The one-dimensional soft-Coulomb model of [Be–He]²⁺

Four electrons on a continuous line repel by w(r) = 1/√(r² + 1), in atomic units. Fixed nuclei of charges 4 and 2 at x = −0.75 and 0.75 attract each with v(x) = −4/√((x + 0.75)² + 1) − 2/√((x − 0.75)² + 1). E is the lowest singlet, and E′ the lowest triplet. Nuclear repulsion is not included.

Bounds, including those on v, orbital energies and Onsager's cost, are rounded outwards (lower ones down, upper ones up). Gaps and the percentage recovered come from the printed numbers.

Cutting the line at ±10 with Neumann conditions can only lower E, and v ≥ −0.616 outside. With one, two, three or four electrons out there, their repulsion dropped and the rest bounded as below, the energy is at least −10.279 − 0.616 = −10.895, −8.131 − 2 × 0.616 = −9.363, −4.461 − 3 × 0.616 = −6.309 or −4 × 0.616 = −2.464. So a lower bound for |x| < 10 holds on the whole line, up to −10.895.

At the nuclei, v(−0.75) = −4 − 2/√3.25 = −5.109 and v(0.75) = −4/√3.25 − 2 = −4.219. Inside the cuts, orbitals 1 to 6 have energies of at least −4.461, −3.347, −2.441, −1.802, −1.369, −1.068. Dropping w gives E ≥ −2 × 4.461 − 2 × 3.347 = −15.616.

Onsager: w is positive definite, so the four electrons with countercharges 2 and 1.4 at −0.75 and 0.75 have energy ≥ 0, self-terms included. In place of their repulsion, v becomes −2/√((x + 0.75)² + 1) − 0.6/√((x − 0.75)² + 1), at a cost of ½(4 + 2² + 1.4²)w(0) + 2.8w(1.5) ≤ 6.534. The new levels inside the cuts give E ≥ −2 × 1.853 − 2 × 1.138 − 6.534 = −12.516, recovering 82% of w's effect (about 3.80).

A preliminary trial state gives E ≤ −11.81. Bazley's inequality w ≥ P[P(w + c)⁻¹P]⁻¹P − c holds for any projection P and shift c > 0. If P keeps the orbital products with energy under the cutoff −11.81 + 6c, all others stay at or above −11.81, and a finite matrix gives the bound. Projected singly, the pairs in the orbitals (1,1,2,2), even or odd under exchange, would trade means for harmonic means:
pair | number | ⟨w⟩ | 1/⟨1/(w + 0.1)⟩ − 0.1
(1,1) even | 1 | 0.804 | 0.764
(1,2) odd | 3 | 0.674 − 0.101 ≈ 0.573 | 0.535
(1,2) even | 1 | 0.674 + 0.101 ≈ 0.775 | 0.725
(2,2) even | 1 | 0.649 | 0.561
First order is about −15.616 + 0.804 + 3 × 0.573 + 0.775 + 0.649 ≈ −11.669. The cutoff −11.21 keeps 51 singlets and gives −11.836. The best trial state's main configurations in the first eight orbitals have these uncertified weights.
orbitals | energy | in that matrix's lowest state | in the best trial state
(1,1,2,2) | −2 × 4.461 − 2 × 3.347 = −15.616 | 0.9051 | 0.9005
(1,1,2,4) | −2 × 4.461 − 3.347 − 1.802 = −14.071 | 0.0625 | 0.0650
(1,2,2,3) | −4.461 − 2 × 3.347 − 2.441 = −13.596 | 0.0225 | 0.0237
(1,1,3,3) | −2 × 4.461 − 2 × 2.441 = −13.804 | 0.0061 | 0.0064
(1,1,2,3) | −2 × 4.461 − 3.347 − 2.441 = −14.710 | 0.0027 | 0.0027
(1,1,2,6) | −2 × 4.461 − 3.347 − 1.068 = −13.337 | 0.0005 | 0.0005
all others | – | 0.0006 | 0.0012

Rayleigh–Ritz with walls at ±10 gives upper bounds, and gaps are relative to w's effect, 3.80.
c | cutoff | Neumann states | lower | upper | gap | time
0.1 | −11.21 | 51 | −11.836 | −11.817 | 0.50% | 50 ms
0.3 | −10.01 | 135 | −11.8256 | −11.8183 | 0.19% | 80 ms
0.7 | −7.61 | 596 | −11.8206 | −11.8189 | 0.045% | 0.29 s
1 | −5.81 | 1491 | −11.81970 | −11.81903 | 0.018% | 1.4 s
With fewer states, Neumann cuts at ±2 give −12.350 inside but only −14.630 outside, and walls there give −10.807. Neumann cuts at ±4 give −11.829 inside but only −11.869 outside, and walls there give −11.810. Altogether −11.81970 ≤ E ≤ −11.81903.

The same method encloses the other state.
state | bound without w (inside the cuts) | main orbitals and weight | lower | upper | minus E
lowest triplet | −14.710 | (1,1,2,3), 85% | −11.2803 | −11.2785 | [0.53873, 0.54120]

Moving the two nuclei gives:
distance | nuclear repulsion | that plus E | E′ − E
0.5 | 8w(0.5) = 7.1554 | [−5.4363, −5.4340] | [0.5311, 0.5378]
1 | 8w(1) = 5.6569 | [−6.6076, −6.6055] | [0.5429, 0.5488]
1.5 | 8w(1.5) = 4.437602 | [−7.38210, −7.38142] | [0.53873, 0.54120]
2 | 8w(2) = 3.5777 | [−7.7695, −7.7666] | [0.4993, 0.5053]
3 | 8w(3) = 2.5298 | [−7.9762, −7.9738] | [0.3481, 0.3571]
The total falls at each step outwards.